Weighted clusters for a Kitaev-type model in a field on the hyperoctagon lattice, K = (−1, −1, −1), h = 0.6

Spins 1/2 with Pauli matrices σ = (X, Y, Z) sit on the infinite hyperoctagon lattice (the cubic three-coordinated net (10,3)-a). Its 3D cell has eight sites (A1 to A4, B1 to B4), and B1(1,1,0) is B1 shifted by (1,1,0) cells. Each cell's twelve bonds form three symmetry classes:
class 1, K₁ = −1: x-bonds A1–B1, A2–B2, A3–B3, A4–B4; y-bonds A1–B2, A2–B1(1,1,0), A3–B4, A4–B3(−1,−1,0) (making chains)
class 2, K₂ = −1: z-bonds A1–A4(0,0,−1), A2–A3 (making dimers)
class 3, K₃ = −1: z-bonds B1–B2(0,−1,0), B3–B4(0,1,0) (making dimers)
H = Σ K σᵞᵢσᵞⱼ − h Σ (Xᵢ + Yᵢ + Zᵢ) counts each bond once, with h = 0.6. Here γ is the bond's own axis. Bound the ground-state energy per site, e.

Bounds are rounded outwards (lower ones down, upper ones up), and the levels in the term-by-term sum down. Gaps and percentages come from the printed numbers.

Let k₁, k₂, k₃ be the means of ⟨σᵞσᵞ⟩ over each class and m(A), m(B) those of ⟨X + Y + Z⟩ over each letter's sites. Then e = −k₁ − 0.25 k₂ − 0.25 k₃ − 0.3 m(A) − 0.3 m(B). A symmetry that permutes the bonds' axes permutes X, Y and Z with them, by a rotation that includes time reversal if the permutation is odd. One bond is diagonal in Bell states, with levels 1, 1, −1, −1. X + Y + Z is ±√3. Term by term, e ≥ −(3/2) × 1 − 1.0393 = −2.5393.

Any state bounds e from above. These repeat a unit along the given cell vectors, perhaps with commuting or disjoint gates on top, so that interval arithmetic can evaluate them on the infinite lattice.
optimized unit | repeated by | e ≤
eight unentangled spins | (1,0,0) (0,1,0) (0,0,1) | −1.5392
eight spins with 12 commuting gates exp(−iθSᶻSᶻ), one a bond, in local axes | (1,0,0) (0,1,0) (0,0,1) | −1.6282
one 16-site cluster | (1,1,0) (1,−1,0) (0,0,1) | −1.6061
one 16-site cluster joined by four 4-site gates | (1,1,0) (1,0,−1) (1,−1,0) | −1.6356

For Anderson's cluster bound, spread one cell's total couplings, −8 for k₁, −2 for k₂, −2 for k₃, −2.4 for m(A) and −2.4 for m(B), over the matching terms in a cluster, to make an operator W. Averaged over its symmetry copies, ⟨W⟩ = 8e in the ground state, so e ≥ λ/8 for its lowest eigenvalue λ. The weights can be tuned, and other terms added with weights that cancel over equivalent places, since neither changes that average. These are four of 26 clusters tried with tuned weights, each the best trade-off of bound and simplicity in its size range, except III, picked as a weaker contrast:
I, a class-1 bond with its four neighbours: A1, B1, A2(−1,−1,0), A4(0,0,−1), B2(0,−1,0), B2
II, B1 with its three neighbours and four further sites: B1, B2(0,−1,0), A1, A2(−1,−1,0), A4(0,0,−1), A3(−1,−1,0), B2, B2(−1,−1,0)
III, A1 with its three neighbours and four further sites: A1, A4(0,0,−1), B1, B2, B1(0,1,0), B2(0,−1,0), B4(0,0,−1), B3(−1,−1,−1)
IV, A1 with its three neighbours and six further sites: A1, A4(0,0,−1), B1, B2, A2, A2(−1,−1,0), B1(0,1,0), B2(0,−1,0), B4(0,0,−1), B3(−1,−1,−1)

The table has certified lower bounds on e, with the number of free weights in brackets. The gap is from a row's best bound to the best trial state's energy, relative to that energy's magnitude, 1.6356.
cluster | sites | bonds by class | equal weights | tuned weights | added one- and two-site terms | gap | seconds
I | 6 | 3+1+1 | −1.7687 | −1.7443 (6) | −1.6423 (70) | 0.41% | 1
II | 8 | 4+2+1 | −1.7663 | −1.7260 (4) | −1.6409 (39) | 0.32% | 2
III | 8 | 4+1+2 | −1.7615 | −1.7482 (4) | −1.6640 (48) | 1.7% | 3
IV | 10 | 6+1+2 | −1.7352 | −1.7095 (6) | not run | 4.5% | 4
On II, tuned weights close 31% of the gap from −1.7663 and added one- and two-site terms 65%. The 6 sites of I beat the 8 of III by 0.0217.

Number the sites of IV from 1 to 10. Each row's terms share its weight evenly.
for | terms | equal weight | mean in a ground state of that W | tuned weight
k₁ | 1–3, 1–4 | −8/3 | 0.399 | −4.8
k₁ | 2–9, 2–10 | −8/3 | 0.537 | −1.4
k₁ | 3–6, 4–5 | −8/3 | 0.619 | −1.8
k₂ | 1–2 | −2 | 0.526 | −2
k₃ | 3–8, 4–7 | −2 | 0.525 | −2
m(A) | 1 | −0.6 | 1.545 | −1.6
m(A) | 2 | −0.6 | 1.592 | −0.3
m(A) | 5, 6 | −1.2 | 1.598 | −0.5
m(B) | 3, 4 | −0.8 | 1.577 | −1.1
m(B) | 7, 8 | −0.8 | 1.621 | −0.8
m(B) | 9, 10 | −0.8 | 1.593 | −0.5
Equal weights let k₁ be 0.399 on 1–3 but 0.619 on the equivalent 3–6. Tuning gives these two terms the weights −2.4 and −0.90, and both means become 0.496 in a mixture of the tuned W's lowest states. With these rounded weights, interval Cholesky factorization proves W ≥ −13.6762, so e ≥ −1.7096. The table's −1.7095 comes from a separate certificate, with the weights tuned to seven decimals.

The best lower bound is the table's entry for II with added one- and two-site terms, whose certificate isn't printed. So −1.6409 ≤ e ≤ −1.6356, which is 0.0964 to 0.1017 below the unentangled state's −1.5392. Diagonalizing 16 sites with periods (1,1,0) (1,−1,0) (0,0,1) gives an uncertified −1.6368.
uncertified mean | optimum of cluster II | best trial state | difference × coefficient in e
k₁ | 0.4444 | 0.4357 | 0.0087
k₂ | 0.4458 | 0.4363 | 0.0024
k₃ | 0.4506 | 0.4355 | 0.0038
m(A) | 1.6208 | 1.6365 | −0.0047
m(B) | 1.6204 | 1.6368 | −0.0049
The last column adds up to 0.0053, which is cluster II's gap.

Retuning cluster II, without added terms, at other values of h gives these bounds, beside some of its uncertified means:
h | e ≥ | m(A) | m(B)
0 | −0.8574 | 0.10 | −0.003
0.2 | −1.1093 | 1.51 | 1.37
0.4 | −1.4101 | 1.59 | 1.52
0.8 | −2.0499 | 1.65 | 1.62
1 | −2.3788 | 1.66 | 1.64
1.4 | −3.0459 | 1.69 | 1.67
Used as a trial state at another h, the original ground state has energy e + (−0.5 m(A) − 0.5 m(B))(h − 0.6), which can't be below that row's bound. Since e ≤ −1.6356, h = 0.2 gives 0.5 m(A) + 0.5 m(B) ≥ (−1.1093 + 1.6356)/0.4 ≥ 1.315.